Proving the ground-state spin of an eight-site piece of the square lattice as a site energy varies

The sites, with one orbital each, lie on a square grid:

 1   2   3
 4   5   6
 7   8

The 10 nearest-neighbour bonds are 1–2–3, 4–5–6, 7–8, 1–4, 2–5, 3–6, 4–7 and 5–8. The Hamiltonian is H = −t Σ hᵢⱼ + U Σ nᵢ↑nᵢ↓, where hᵢⱼ = Σσ (c†ᵢσ cⱼσ + h.c.) hops along a bond. Here t = 1 and U = 4, so energies are in units of t.

Let H(λ) be this Hamiltonian with the energy of sites 6 and 8 raised by λ. E(S) is the finite model's lowest energy with six electrons and total spin S. Which spin is lowest at each point of 1.5 ≤ λ ≤ 4?

Lower bounds are rounded down, intervals where the spin is proved are rounded inwards, and those that contain a crossing outwards. Percentages come from the printed intervals.

Values on a grid prove nothing in between, but each E is a minimum of functions linear in λ, and so is concave. It therefore lies above the chord through any two lower bounds, between their points, and below the straight line ⟨H(λ)⟩ of any one trial state, whose slope is that state's occupation of the shifted sites. The lower bounds below come from verified Cholesky factorizations (the numbers of multiplets are 1176 for S = 0 and 1512 for S = 1; 5.6 s in all), and the lines from the lowest state at each point, rounded upwards.

λ | E(0) ≥ | line above E(0) | E(1) ≥ | line above E(1) | other spins ≥
1.5 | −5.1007 | −6.5407 + 0.9601λ | −4.9040 | −5.8988 + 0.6633λ | −4.1225
2.2 | −4.5221 | −6.055 + 0.6969λ | −4.5194 | −5.5107 + 0.4507λ | −3.6483
2.5 | −4.3286 | −5.8145 + 0.5944λ | −4.3945 | −5.3559 + 0.3847λ | −3.4989
4 | −3.7256 | −4.7649 + 0.2599λ | −3.9840 | −4.7534 + 0.1924λ | −3.0292

The lines above E(1) from λ = 2.5 and 4 meet at λ ≈ 3.133, at a height of −4.1506. The nearest rival chord, under E(0), is at −4.0741 there and clears both ends too, so S = 1 on that whole interval. Between λ = 2.2 and 2.5, the chord under E(1) minus the line −6.055 + 0.6969λ above E(0) goes from 0.00242 to −0.08175, which gives S = 0 from 2.2 up to 2.2086. Between λ = 2.5 and 2.2, the chord under E(0) minus the line −5.3559 + 0.3847λ above E(1) goes from 0.06555 to −0.01254, which gives S = 1 from 2.5 down to 2.249. The points were chosen one at a time, each near the middle of a long stretch that was still open. Using every interval's chords and the lines from its two ends, they decide this much:

point added | proved | share of the range left open
1.5 and 4 | S = 0 on (1.5, 1.83); S = 1 on (3.28, 4) | 58%
2.5 | S = 0 on (1.5, 1.93); S = 1 on (2.34, 4) | 16%
2.2 | S = 0 on (1.5, 2.2086); S = 1 on (2.2152, 4) | 0.26%

The singlet and the triplet cross somewhere in 2.2086 ≤ λ ≤ 2.2152. At λ = 2.2 their lines' slopes are 0.6969 and 0.4507, so raising λ favours the triplet.